Covering a molecule with small reduced density matrices: 10 electrons in 8 orbitals of the molecule N=C1CN1

The molecule C₂H₄N₂ (SMILES N=C1CN1, with its heavy atoms numbered from the left). Bond lengths in Å: C2–C3 1.45; C3–N4 1.48; C3–H7 1.08. We keep 10 electrons in 8 localized RHF/cc-pVDZ orbitals, and freeze the other 20. Filled in the mean field: 1 = σ(C3–N4), 2 = σ(C2–C3), 3 = σ(C3–H7), 4 = sp(N4), 5 = sp(N1). Empty: 6 = σ*(C3–N4), 7 = σ*(C2–C3), 8 = σ*(C3–H7).

H = Σ h_pq E_pq + ½ Σ (pq|rs)(E_pq E_rs − δ_qr E_ps), where E_pq = a_p†a_q + b_p†b_q, and a and b annihilate up and down electrons. Our bounds are for this finite model, defined by these rounded integrals, with h_pq = h_qp, (pq|rs) = (qp|rs) = (rs|pq) and all others zero. Repulsion integrals under 15 were replaced by their mean field. All energies are in millihartree.
h11 = −4427, h22 = −4222, h33 = −3824, h44 = −3730, h55 = −2920, h66 = −3618, h77 = −3313, h88 = −2942, h12 = −303, h13 = −95, h14 = −152, h15 = −10, h16 = −24, h17 = 104, h18 = −45, h23 = −127, h24 = 35, h25 = −43, h26 = −80, h27 = 144, h28 = −43, h34 = 46, h35 = 4, h36 = −113, h37 = 66, h38 = −418, h45 = −7, h46 = 145, h48 = 7, h57 = −59, h67 = −39, h68 = 4, h78 = −11
(11|11) = 694, (11|22) = 426, (11|33) = 385, (11|44) = 508, (11|55) = 192, (11|66) = 631, (11|77) = 424, (11|88) = 388, (22|22) = 694, (22|33) = 406, (22|44) = 313, (22|55) = 269, (22|66) = 451, (22|77) = 625, (22|88) = 410, (33|33) = 703, (33|44) = 248, (33|55) = 175, (33|66) = 430, (33|77) = 412, (33|88) = 640, (44|44) = 702, (44|55) = 193, (44|66) = 483, (44|77) = 313, (44|88) = 255, (55|55) = 732, (55|66) = 193, (55|77) = 286, (55|88) = 174, (66|66) = 635, (66|77) = 454, (66|88) = 435, (77|77) = 616, (77|88) = 415, (88|88) = 636
(12|12) = 18, (14|14) = 35, (16|16) = 162, (17|17) = 15, (23|23) = 17, (26|26) = 18, (27|27) = 151, (28|28) = 17, (36|36) = 26, (37|37) = 22, (38|38) = 152, (46|46) = 29, (67|67) = 20, (68|68) = 25, (78|78) = 20
(11|12) = 29, (11|13) = 19, (11|14) = 28, (11|16) = −45, (11|17) = −46, (11|26) = 23, (11|27) = −45, (11|36) = 35, (11|38) = 85, (11|46) = −34, (11|57) = 17, (11|78) = 15, (22|12) = 31, (22|16) = 67, (22|23) = 16, (22|24) = −16, (22|26) = 34, (22|27) = 15, (22|37) = −33, (22|38) = 93, (22|46) = −17, (22|57) = 22, (22|67) = −32, (22|68) = −20, (33|16) = 99, (33|18) = 23, (33|23) = 19, (33|27) = −93, (33|28) = 21, (33|46) = −22, (33|48) = −23, (33|57) = 18, (44|12) = 21, (44|14) = 30, (44|16) = −136, (44|17) = −29, (44|36) = 21, (44|38) = 38, (44|48) = 40, (55|27) = 51, (55|57) = −55, (66|12) = 22, (66|14) = 16, (66|17) = −35, (66|26) = 21, (66|27) = −73, (66|36) = 23, (66|38) = 105, (66|46) = −27, (66|57) = 20, (66|78) = 15, (77|12) = 25, (77|16) = 68, (77|26) = 23, (77|27) = 20, (77|37) = −23, (77|38) = 98, (77|46) = −16, (77|57) = 22, (77|67) = −28, (77|68) = −17, (88|16) = 99, (88|18) = 17, (88|27) = −97, (88|28) = 16, (88|46) = −21, (88|48) = −23, (88|57) = 18
(13|36) = 17, (14|46) = −26, (16|27) = −51, (16|38) = 38, (16|48) = −19, (16|67) = −18, (18|68) = 15, (23|28) = 15, (23|37) = −16, (23|78) = −15, (26|67) = −17, (27|38) = −37, (28|78) = −17, (36|68) = 21, (37|78) = 18

We want to raise a lower bound on the energy E of the lowest singlet by treating small clusters of orbitals exactly. Which clusters should they be, and how much does it matter that they agree where they overlap? The variational 2-RDM (two-electron reduced density matrix) lower bound, or bootstrap, is a semidefinite program. Its unknowns are the one- and two-body moments (expectation values), and it minimizes ⟨H⟩ under conditions that the true state meets. The moments that it finds, the minimizer, need not be those of any state. They can be taken real, and averaged over spin rotations. We start with the sum rules ⟨N⟩ = 10, ⟨E_pq N⟩ = 10⟨E_pq⟩ and ⟨S²⟩ = 0, and with ⟨O†O⟩ ≥ 0 for every O that removes two electrons (the P condition), adds two (Q) or moves one (G). At each step we try several further conditions, and keep the cheapest that gains at least half as much as the best.

For orbital 1, say, α1 = a1†a1, β1 = b1†b1, α1′ = 1 − α1, n1 = E11, m1 = 2 − n1, S1 is its spin, and z1, s1 and d1 project on zero, single and double occupation. A configuration lists the number of electrons in each orbital. The upper bound comes from a truncated configuration-interaction (CI) trial state, here multireference CISD (up to two electrons moved from 22222000 or 02222200), at −22451.956. Its main configurations, with their weights rounded down, are 22222000 97.2%, 02222200 0.87%, 22022002 0.68%, 20222020 0.63%, 11222110 0.17%, 21122011 0.08%. We build several such states with the help of full CI, which is affordable here, and pick one with a small error. Full CI also guides the search, by showing how much is left to gain. Numbers are computed in floating point unless they are called proved. Proved bounds are rounded outwards. Unproved energies and gains can be off by 1 in their last digit, as we round them so that they add up. Working uses the printed numbers, an expectation value given without working uses the unrounded moments, and a 0 may be a small number rounded.

Step 1. P, Q and G give −22454.693, which leaves a gap of 2.737. We show a few of the moments, rounded, in units of 10⁻⁴. We mostly pick ones that differ a lot from the trial state's, or that a test below depends on.
moment | meaning | trial state | minimizer
z3 | σ(C3–H7) empty | 71 | 83
m3n6 | holes in σ(C3–H7) times electrons in σ*(C3–N4) | 18 | 89
n7n8 | electrons in σ*(C2–C3) times electrons in σ*(C3–H7) | 9 | 82
S2·S3 | spin correlation of σ(C2–C3) and σ(C3–H7) | −1 | −5
S3·S8 | spin correlation of σ(C3–H7) and σ*(C3–H7) | −12 | −9
E72² | a pair from σ(C2–C3) to σ*(C2–C3) | −1589 | −1654
E83² | a pair from σ(C3–H7) to σ*(C3–H7) | −1646 | −1705
Against the trial state, the minimizer changes the terms of H that move no electrons by +5.00. Among the others, it saves most on moving a pair from σ(C2–C3) to σ*(C2–C3) (−0.98), then a pair from σ(C3–H7) to σ*(C3–H7) (−0.88), then a pair from σ(C3–H7) to σ*(C3–N4) (−0.70).
With K = n6 + n7 + n8 electrons excited, ⟨K(K − 1)⟩/⟨K⟩ would be 1 for double excitations alone. It is 1.02 in the trial state and 1.63 in the minimizer, whose excitations come in larger bunches.

Erdahl's T1 condition is ⟨O†O + OO†⟩ ≥ 0 for any sum O of products of three annihilators. The three-body terms cancel. T2 is like T1, but for products of a creator followed by two annihilators. The negative eigenvalues of the whole T1 matrix, over spin orbitals, add up to −577 in those units, with most weight on products of the orbitals 368 (9%), 238 (6%), 127 (6%) and 138 (5%). Those of T2 add up to −2903, led by 1†38 (3%), 6†27 (3%), 2†38 (3%) and 6†38 (3%).

To find the numbered tests, we scan thousands of simple inequalities at the minimizer, and pick a few that it breaks, favouring short ones with a large estimated gain.

(1) W = 3 S3·S8 + S2·S3 vanishes unless σ(C3–H7) has an unpaired electron. If only orbital 8 has one too, W ≥ −9/4, and if only 2 has, W ≥ −¾. If both have, W is 1 in the quartet and −1 ± ½√7 in the doublets. So, rounding down, W ≥ −(19/8) s3.
⟨(19/8) s3 + 3 S3·S8 + S2·S3⟩ = (19/8)(9) + 3(−9) + (−5) ≈ −10.6, which is impossible. The trial state gives 5.6.

(2) An odd number of electrons in σ*(C3–H7) leaves a net spin. With Y = n8 − 1 and T = 2 S3 + S8, Y + 2Tz is odd, so its square is at least 1, and averaging over rotations gives 3Y² + 4T² ≥ 3.
⟨Y²⟩ = ⟨1 − n8 + 2 d8⟩ = 10000 − 178 + 2(78) = 9978
⟨T²⟩ = ⟨3 s3 + ¾ s8 + 4 S3·S8⟩ = 3(9) + ¾(22) + 4(−9) = 7.5
⟨3Y² + 4T² − 3⟩ = 3(9978) + 4(7.5) − 30000 = −36, which is impossible. The trial state gives 25.4.

We can ask that a few orbitals have a positive reduced density matrix, with only the electron numbers and spins that the other orbitals can complete. Its higher moments are new unknowns, shared with any other condition on those orbitals.
A condition's cost is its number of Lagrange multipliers: one for an equation or inequality, and r(r + 1)/2 for each spin block with r rows, which makes 6304 for P, Q and G. Its least eigenvalue is that of its matrix at the current minimizer, in the moments' units, with a row for each distinct product of operators. Its gain is the rise in the bound when we add it and solve again. A density matrix has a row for each allowed state. Higher moments are chosen to make the least eigenvalue as large as possible, even where kept conditions share them.
We rank the small sets of orbitals by an estimate of their gain, and try the leading ones and a few others. Once we have kept two sets of four orbitals, we rank only sets of three, and try a set of four only if a test points to it or it was a runner-up in the last step.
condition | cost | least eigenvalue | gain
density matrix of {3,8} | 15 | −0.36 | 0.033
density matrix of {1,3,8} | 105 | −1.3 | 0.367
density matrix of {1,6,8} | 105 | −0.50 | 0.026
density matrix of {2,3,8} | 105 | −0.97 | 0.328
density matrix of {3,6,8} | 105 | −0.84 | 0.240
density matrix of {1,2,3,8} | 902 | −0.51 | 0.708
density matrix of {2,3,7,8} | 902 | −0.51 | 0.642
We keep the density matrix of {1,3,8}, and the gap falls to 2.370.

T2′ extends T2 by letting each of its two squares add its own single annihilators, on any of the same orbitals, to O. Braces limit O to some orbitals. Doublet or quartet limits O to that spin. Occupation probabilities are only the diagonal of a density matrix: each pattern of up and down electrons on the orbitals gets a nonnegative probability. Three-positivity is ⟨O†O⟩ ≥ 0 for every O with terms of degree one and three, with the three-body moments as new unknowns.
How much of that density matrix was needed? Each of these follows from it, and is tried in its place.
condition | cost | least eigenvalue | gain | part of its gain
occupation probabilities of {1,3,8} | 36 | −0.08 | 0.026 | 7%
T1 on {1,3,8} | 37 | −2.8 | 0.042 | 11%
quartet T2 on {1,3,8} | 45 | −11 | 0.206 | 56%
density matrices of {1,3}, {1,8} and {3,8} | 45 | −0.90 | 0.033 | 9%
T2′ on {1,3,8} | 606 | −14 | 0.272 | 74%
T1 on {1,3,8} plus T2′ on {1,3,8} | 643 | – | 0.272 | 74%
three-positivity on {1,3,8} | 1094 | −17 | 0.330 | 90%

Step 2.
moment | meaning | trial state | minimizer
m2n7 | holes in σ(C2–C3) times electrons in σ*(C2–C3) | 289 | 331
m3n7 | holes in σ(C3–H7) times electrons in σ*(C2–C3) | 12 | 90
n7n8 | electrons in σ*(C2–C3) times electrons in σ*(C3–H7) | 9 | 86
E72² | a pair from σ(C2–C3) to σ*(C2–C3) | −1589 | −1659
E76² | a pair from σ*(C3–N4) to σ*(C2–C3) | 34 | 74
⟨K(K − 1)⟩/⟨K⟩ is 1.52, against 1.02 in the trial state.

(3) This tests the amplitude for moving a pair from σ*(C3–N4) to σ*(C2–C3) with the T1 operators u = a2a7b7, v = a2a6b6 and w = a2a8b8, writing (u,v) for ⟨u†v + vu†⟩.
(u,u) = ⟨α2α7β7 + α2′α7′β7′⟩ = ⟨½ m2 + d7 − ½ m2n7⟩ = ½(183) + 79 − ½(331) = 5
(v,v) = ⟨α2α6β6 + α2′α6′β6′⟩ = ⟨½ m2 + d6 − ½ m2n6⟩ = ½(183) + 106 − ½(75) = 160
(w,w) = ⟨α2α8β8 + α2′α8′β8′⟩ = ⟨½ m2 + d8 − ½ m2n8⟩ = ½(183) + 78 − ½(84) = 127.5
(u,v) = ⟨a7†b7†b6a6⟩ = ⟨½ E76²⟩ = ½(74) = 37
(u,w) = ⟨a8†b8†b7a7⟩ = ⟨½ E87²⟩ = ½(63) = 31.5
(v,w) = ⟨a8†b8†b6a6⟩ = ⟨½ E86²⟩ = ½(27) = 13.5
For O = 5u − v − w, (O,O) = 25(5) + 160 + 127.5 − 10(37) − 10(31.5) + 2(13.5) = −245.5, which is impossible. The trial state gives 170.

An independent density matrix keeps its higher moments to itself, which matters only if it has two or more orbitals in common with another.
condition | cost | least eigenvalue | gain if independent | gain
density matrix of {1,2,7} | 105 | −0.61 | – | 0.137
density matrix of {2,3,7} | 105 | −0.96 | – | 0.108
density matrix of {2,3,8} | 105 | −1.1 | 0.143 | 0.156
density matrix of {2,6,7} | 105 | −0.67 | – | 0.154
density matrix of {1,2,3,7} | 902 | −0.44 | 0.565 | 0.568
density matrix of {1,2,3,8} | 902 | −0.34 | 0.341 | 0.341
density matrix of {1,2,6,7} | 902 | −0.41 | – | 0.419
density matrix of {2,6,7,8} | 902 | −0.49 | – | 0.515
We keep the density matrix of {1,2,3,7}, and the gap falls to 1.802.

Step 3.
moment | meaning | trial state | minimizer
m3n7 | holes in σ(C3–H7) times electrons in σ*(C2–C3) | 12 | 50
m3n8 | holes in σ(C3–H7) times electrons in σ*(C3–H7) | 295 | 318
n7n8 | electrons in σ*(C2–C3) times electrons in σ*(C3–H7) | 9 | 43
E72² | a pair from σ(C2–C3) to σ*(C2–C3) | −1589 | −1653
E83² | a pair from σ(C3–H7) to σ*(C3–H7) | −1646 | −1697
⟨K(K − 1)⟩/⟨K⟩ is 1.33, against 1.02 in the trial state.

The negative eigenvalues of T1 add up to −387, led by 368 (9%), 378 (8%), 127 (7%) and 138 (6%). Those of T2 add up to −1594, led by 6†27 (3%), 8†27 (3%), 7†38 (3%) and 6†38 (3%).

(4) This tests the amplitude for moving an electron from σ*(C3–N4) to σ*(C2–C3) with the T1 operators u = a3a6a8 and v = a3a7a8.
(u,u) = ⟨α3α6α8 + α3′α6′α8′⟩ = ⟨½ m3 − ¼ m3n6 − ¼ m3n8 + ¼ n6n8 + ⅓ S3·S6 + ⅓ S3·S8 + ⅓ S6·S8⟩ = ½(174) − ¼(49) − ¼(318) + ¼(42) + ⅓(0) + ⅓(−12) + ⅓(0) = 1.75
(v,v) = ⟨α3α7α8 + α3′α7′α8′⟩ = ⟨½ m3 − ¼ m3n7 − ¼ m3n8 + ¼ n7n8 + ⅓ S3·S7 + ⅓ S3·S8 + ⅓ S7·S8⟩ = ½(174) − ¼(50) − ¼(318) + ¼(43) + ⅓(1) + ⅓(−12) + ⅓(−1) = 1.75
(u,v) = ⟨−a7†a6α3′ + a7†a6α8⟩ = ⟨−⅙ E76m3 + ⅙ E76n8 − ⅙ E73E36 − ⅙ E86E78⟩ = −⅙(5) + ⅙(−19) − ⅙(5) − ⅙(18) ≈ −7.8
For O = u + v, (O,O) = 1.75 + 1.75 + 2(−7.8) = −12.1, which is impossible. The trial state gives 3.2.

condition | cost | least eigenvalue | gain if independent | gain
density matrix of {1,6,7} | 105 | −0.16 | 0.039 | 0.056
density matrix of {2,6,7} | 105 | −0.44 | 0.070 | 0.079
density matrix of {3,4,8} | 105 | −0.28 | 0.031 | 0.033
density matrix of {4,6,7} | 105 | −0.03 | – | 0.000
density matrix of {1,2,6,7} | 902 | −0.28 | 0.205 | 0.231
density matrix of {2,6,7,8} | 902 | −0.34 | 0.199 | 0.207
density matrix of {3,6,7,8} | 902 | −0.25 | 0.338 | 0.366
We keep the density matrix of {3,6,7,8}, and the gap falls to 1.436.

Step 4. The unit is now 10⁻⁵.
moment | meaning | trial state | minimizer
m3n6 | holes in σ(C3–H7) times electrons in σ*(C3–N4) | 179 | 511
m3n8 | holes in σ(C3–H7) times electrons in σ*(C3–H7) | 2946 | 3134
n6n8 | electrons in σ*(C3–N4) times electrons in σ*(C3–H7) | 151 | 463
E72² | a pair from σ(C2–C3) to σ*(C2–C3) | −15895 | −16465
E83² | a pair from σ(C3–H7) to σ*(C3–H7) | −16465 | −16937
Against the trial state, the minimizer changes the terms of H that move no electrons by +3.83. Among the others, it saves most on moving a pair from σ(C2–C3) to σ*(C2–C3) (−0.86), then a pair from σ(C3–H7) to σ*(C3–H7) (−0.72), then two electrons from σ(C3–N4) and σ(C2–C3) to σ*(C3–N4) and σ*(C2–C3) (−0.64).
⟨K(K − 1)⟩/⟨K⟩ is 1.30, against 1.02 in the trial state.

(5) This tests the amplitude for moving an electron from σ(C2–C3) to σ*(C3–N4) with the T1 operators u = a2a3a8 and v = a3a6a8.
(u,u) = ⟨α2α3α8 + α2′α3′α8′⟩ = ⟨½ n8 + ¼ m2m3 − ¼ m2n8 − ¼ m3n8 + ⅓ S2·S3 + ⅓ S2·S8 + ⅓ S3·S8⟩ = ½(1717) + ¼(251) − ¼(360) − ¼(3134) + ⅓(−23) + ⅓(22) + ⅓(−130) ≈ 4.1
(v,v) = ⟨α3α6α8 + α3′α6′α8′⟩ = ⟨½ m3 − ¼ m3n6 − ¼ m3n8 + ¼ n6n8 + ⅓ S3·S6 + ⅓ S3·S8 + ⅓ S6·S8⟩ = ½(1718) − ¼(511) − ¼(3134) + ¼(463) + ⅓(−7) + ⅓(−130) + ⅓(−1) = 17.5
(u,v) = ⟨a6†a2α3′ − a6†a2α8⟩ = ⟨⅙ E62m3 − ⅙ E62n8 + ⅙ E63E32 + ⅙ E82E68⟩ = ⅙(52) − ⅙(164) + ⅙(36) + ⅙(−80) = −26
For O = u + v, (O,O) = 4.1 + 17.5 + 2(−26) ≈ −30, which is impossible. The trial state gives 40.

condition | cost | least eigenvalue | gain if independent | gain
density matrix of {1,3,4} | 105 | −2.0 | 0.018 | 0.019
density matrix of {2,6,7} | 105 | −2.7 | 0.046 | 0.053
density matrix of {3,4,8} | 105 | −1.8 | 0.013 | 0.014
density matrix of {3,5,8} | 105 | 0 | 0.000 | 0.000
density matrix of {1,2,6,7} | 902 | −2.4 | 0.169 | 0.197
density matrix of {2,3,6,8} | 902 | −1.0 | 0.051 | 0.072
density matrix of {2,6,7,8} | 902 | −1.5 | 0.079 | 0.116
We keep the density matrix of {1,2,6,7}, and the gap falls to 1.239.

In one more step we solve with 5 conditions, but the one that we would keep narrows the gap by only 4%. We stop without it.

These four additions cost 2811. Leaving out each addition in turn would lose 0.029, 0.248, 0.332 and 0.197. For comparison, P, Q and G would leave 1.012 with all of T1 at a cost of 15792, or 0.476 with all of T2′ at a cost of 164856.

For the conditions that we kept, the Lagrange multipliers write H as a constant plus terms with nonnegative expectation values (a sum-of-squares certificate, too long to print). Rounding them and the trial state, checking in exact arithmetic and rounding the result outwards proves −22453.196 ≤ E ≤ −22451.955.
Evaluating the certificate in the trial state shows where the remaining gap is, rounded so as to add up: 0.051 in P, 0.150 in Q, 0.792 in G, 0.036 in the density matrix of {1,3,8}, 0.040 in the density matrix of {1,2,3,7}, 0.116 in the density matrix of {3,6,7,8} and 0.054 in the density matrix of {1,2,6,7}. Full CI gives −22452.385, so 0.429 of the gap is the trial state's own error.